Entropy of the hard-core lattice gas on the pyrochlore lattice

The infinite pyrochlore lattice has sites A, B, C and D in each cell (x,y,z). The bonds are A–B, A–B(−1,0,0), A–C, A–C(0,−1,0), A–D, A–D(0,0,−1), B–C, B–C(1,−1,0), B–D, B–D(1,0,−1), C–D, C–D(0,1,−1) and their translates, where a bare letter means cell 0. Each site holds n = 0 or 1 particles. The Boltzmann weight has a factor (1 − nᵢnⱼ) for each bond. Z sums these weights on a box of N sites with free boundaries. Bound p = lim (ln Z)/N, the entropy per site.

Bounds are rounded outwards (lower ones down, upper ones up). Gaps and percentages come from the printed numbers.

Give the states 0, 1 independent probabilities (1, 0) on A, B and C; (1/2, 1/2) on D, which breaks no exclusion. No state has an entropy above p, so p ≥ 0.1732.

Order the sites by z, then y, then x, then letter, and write the weight as a product of one factor W per site, which depends on that site and on a few earlier ones, its shield. Summing over the last site turns its W into a number R(shield), and so on backwards, so each site multiplies Z by between min R and max R. Moving a positive factor from some sites in one W to their translates in another leaves p unchanged, and can make R more even. Each site is numbered 0, and its shield 1, 2, … is the first k of its list.
A: B(−1,0,0), C(0,−1,0), D(0,0,−1), D(0,1,−1), C(1,−1,0), D(1,0,−1), D(1,1,−1), D(−1,0,0), D(1,−1,0), D(0,−1,0)
B: A, C(1,−1,0), D(1,0,−1), D(0,1,−1), D(1,1,−1), C(2,−1,0), D(2,0,−1), D(1,−1,0), D(−1,0,0), D(0,−1,0)
C: B, A, D(0,1,−1), D(0,2,−1), D(−1,2,−1), D(1,1,−1), C(−1,0,0), D(−1,1,−1), D(−1,0,0), D(1,−1,0)
D: C, B, A, D(−1,0,0), D(1,−1,0), D(0,−1,0), D(1,1,−1), D(2,−1,0), D(0,1,−1), D(−1,−1,0)
States that break an exclusion within the shield cannot occur, and are left out.

With nothing moved, only the sites that interact with site 0 matter.
A: With the exclusion already obeyed on 1–2, 1–3 and 2–3, W = (1 − n₀n₁)(1 − n₀n₂)(1 − n₀n₃), so R(000) = 2, R(001) = R(010) = R(100) = 1.
B: With the exclusion already obeyed on 2–3, W = (1 − n₀n₁)(1 − n₀n₂)(1 − n₀n₃), so R(000) = 2, and otherwise R = 1.
C: With the exclusion already obeyed on 1–2, W = (1 − n₀n₁)(1 − n₀n₂)(1 − n₀n₃), so R(000) = 2, and otherwise R = 1.
D: With the exclusion already obeyed on 1–2, 1–3 and 2–3, W = (1 − n₀n₁)(1 − n₀n₂)(1 − n₀n₃), so R(000) = 2, R(001) = R(010) = R(100) = 1.
Hence 1 × 1 × 1 × 1 ≤ e^(4p) ≤ 2 × 2 × 2 × 2, and 0.000 ≤ p ≤ 0.694.

At k = 3, move factors from 1 of A to 0 of B; 2 of A to 0 of C; 3 of A to 0 of D; 2 of B to 0 of C; 3 of D to 0 of A; 2 of D to 0 of B and 1 of D to 0 of C.
A: With the exclusion already obeyed on 1–2, 1–3 and 2–3, W = (1 − n₀n₁)(1 − n₀n₂)(1 − n₀n₃) · (8/5)^(−n₀ + n₁ + n₂ + n₃), so R(000) = 1 + 5/8 = 13/8, R(001) = R(010) = R(100) = 8/5.
B: With the exclusion already obeyed on 2–3, W = (1 − n₀n₁)(1 − n₀n₂)(1 − n₀n₃) · (5/8)^(2n₀) · (11/8)^n₂, so R(000) = 1 + 25/64 = 89/64, R(001) = R(100) = R(101) = 1, R(010) = R(110) = 11/8.
C: With the exclusion already obeyed on 1–2, W = (1 − n₀n₁)(1 − n₀n₂)(1 − n₀n₃) · (5/8)^(2n₀) · (8/11)^n₀, so R(000) = 1 + 25/88 = 113/88, and otherwise R = 1.
D: With the exclusion already obeyed on 1–2, 1–3 and 2–3, W = (1 − n₀n₁)(1 − n₀n₂)(1 − n₀n₃) · (5/8)^(n₀ − n₁ − n₂ − n₃), so R(000) = 1 + 5/8 = 13/8, R(001) = R(010) = R(100) = 8/5.
Hence 8/5 × 1 × 1 × 8/5 ≤ e^(4p) ≤ 13/8 × 89/64 × 113/88 × 13/8, and 0.235 ≤ p ≤ 0.388.

Next, arbitrary moved factors are optimized for each side separately, the lower one by a local search. The upper bound is then the Markov entropy decomposition, which replaces the entropy per site by that of a site given its shield. Gaps are relative to Δ ≈ 0.331, the midpoint of the best bounds.
k | shield states | p ≥ | p ≤ | gap/Δ | time
3 | 20 | 0.322 | 0.347 | 7.6% | 0.2 s
4 | 40 | 0.322 | 0.342 | 6.0% | 0.2 s
5 | 80 | 0.324 | 0.341 | 5.1% | 0.3 s
6 | 152 | 0.3252 | 0.3344 | 2.8% | 0.4 s
7 | 280 | 0.3272 | 0.3335 | 1.9% | 0.5 s
8 | 476 | 0.3287 | 0.3329 | 1.3% | 0.7 s
9 | 844 | 0.3289 | 0.3327 | 1.1% | 2 s
10 | 1,648 | 0.3291 | 0.3325 | 1.0% | 4 s

The Bethe approximation, 0.3519, lies 5.9% of Δ above the best upper bound. At k = 8, the upper bound is 0.694 with nothing moved, 0.3466 with one-site factors, 0.3336 with pairs and 0.3329 with triples, as with all factors.

The local distribution that attains the k = 10 upper bound has, uncertified, ⟨nᵢ⟩ = 0.161, against 0.125 in the product state. With an added weight w^(nᵢ) for each site, the bounds on p are these.
w | product state ≥ | k = 8 ≥ | k = 8 ≤
4/5 | 0.146 | 0.2948 | 0.2980
7/8 | 0.156 | 0.3082 | 0.3118
10/11 | 0.161 | 0.3140 | 0.3177
1 | 0.173 | 0.3287 | 0.3329
11/10 | 0.185 | 0.3437 | 0.3484
8/7 | 0.190 | 0.3497 | 0.3548
5/4 | 0.202 | 0.3642 | 0.3698